When do the charges 3 and −5 bind the state (2,0,0)?

An electron in ℝ³ has H = −½Δ − 3/r_A + 5/r_B in atomic units, with A and B fixed R apart. In ξ = (r_A+r_B)/R and η = (r_B−r_A)/R, that state has axial angular momentum m = 0, 2 nodes in ξ and no node in η. We enclose the critical distance R* beyond which its energy E is negative.

Bounds are rounded outwards (lower ones down, upper ones up). Gaps and percentages come from the printed bounds, and the last table's shares are rounded down.

Far apart it is A's n = 3 parabolic state with n₁ = 2 and n₂ = 0, and E ≈ −1/2 + 5/R − 15/R², whose first two terms cancel at R = 10. By scaling, a level once bound stays so as R grows. At zero energy, 2r_Ar_B·H splits into X = −∂(ξ²−1)∂ + 2Rξ and Y = −∂(1−η²)∂ − 8Rη. The state is bound exactly when X's third eigenvalue α and Y's lowest β have α + β < 0.
Put κ² = 4R and x = κ(ξ−1). Expand in Laguerre functions, f = e^(−x/2) Σ cₖLₖ(x). X is the diagonal κ(2k+1) + κ²/2 + ¼, plus D†D with D = x d/dx + ½. D†D is a sum of squares, Σ ¼[k·cₖ₋₁ − (k+1)cₖ₊₁]². On series Σ (2l+1)uₗPₗ(η) of Legendre polynomials, Y has the form Σ [(2l+1)(l²+l−8R)uₗ² + 8R(l+1)(uₗ−uₗ₊₁)²]. Dropping squares lowers every eigenvalue, setting coefficients to zero raises it, and the negative pivots of Gaussian elimination count a form's negative eigenvalues. Forms are shown rounded, but their pivots come from the exact ones.

Take κ = 4.9, so R = 6.0025, and drop the squares that reach k ≥ 6 or l ≥ 6. X − 39 leaves a tail ≥ 36.9 and
−21.85c₀² − 12.05c₁² − 2.245c₂² + 7.555c₃² + 17.36c₄² + 27.16c₅² + 0.25c₁² + 0.25(c₀ − 2c₂)² + 0.25(2c₁ − 3c₃)² + 0.25(3c₂ − 4c₄)² + 0.25(4c₃ − 5c₅)²,
with the pivots −21.6 (c₀), −10.8 (c₁), 1.02 (c₂), 14.0 (c₃), 12.5 (c₄), 31.6 (c₅), so α ≥ 39. Y + 39 leaves a tail ≥ 32.9 and this matrix:
l | diagonal | to l+1 | pivot
0 | 39 | −48.02 | 39.0
1 | 123 | −96.04 | 63.9
2 | 225 | −144.1 | 80.6
3 | 357 | −192.1 | 99.5
4 | 531 | −240.1 | 160
5 | 470.9 | – | 111
With no negative pivot, β ≥ −39, so R* ≥ 6.0025.

Take κ = 5.1, so R = 6.5025, and zero the coefficients with k ≥ 6 or l ≥ 6. X − 42 leaves the form
−23.65c₀² − 13.45c₁² − 3.245c₂² + 6.955c₃² + 17.16c₄² + 27.36c₅² + 0.25c₁² + 0.25(c₀ − 2c₂)² + 0.25(2c₁ − 3c₃)² + 0.25(3c₂ − 4c₄)² + 0.25(4c₃ − 5c₅)² + 0.25(5c₄)² + 0.25(6c₅)²,
with the pivots −23.4 (c₀), −12.2 (c₁), 0.0157 (c₂), 13.4 (c₃), −546 (c₄), 40.7 (c₅), so α < 42. Y + 42 leaves this matrix:
l | diagonal | to l+1 | pivot
0 | 42 | −52.02 | 42.0
1 | 132 | −104.0 | 67.6
2 | 240 | −156.1 | 79.8
3 | 378 | −208.1 | 72.8
4 | 558 | −260.1 | −36.6
5 | 792 | – | 2642
With one negative pivot, β < −42, so R* < 6.5025.

With R tuned, longer cuts close in on R*:
Laguerre terms | Legendre terms | R* ≥ | R* < | gap/R* | time
4 | 2 | 3.6 | 17.9 | 227% | 20 ms
4 | 4 | 4.99 | 6.81 | 29% | 20 ms
6 | 6 | 6.231 | 6.316 | 1.3% | 20 ms
9 | 8 | 6.30061 | 6.30108 | 0.0075% | 30 ms
9 | 10 | 6.300963 | 6.301006 | 0.00068% | 30 ms
13 | 10 | 6.30099809 | 6.30099907 | 1.6×10⁻⁵% | 40 ms
The estimate 10 was 59% too large.

Past 6.30, separation at E < 0 encloses the energy:
R | E | share of −1/2, at least | large-R series
6.9 | [−0.0258, −0.0243] | 4.8% | −0.0904
8.2 | [−0.0719, −0.0718] | 14% | −0.113
10 | [−0.126, −0.125] | 25% | −0.150
13 | [−0.193, −0.192] | 38% | −0.204
19 | [−0.275, −0.274] | 54% | −0.278
32 | [−0.358, −0.357] | 71% | −0.358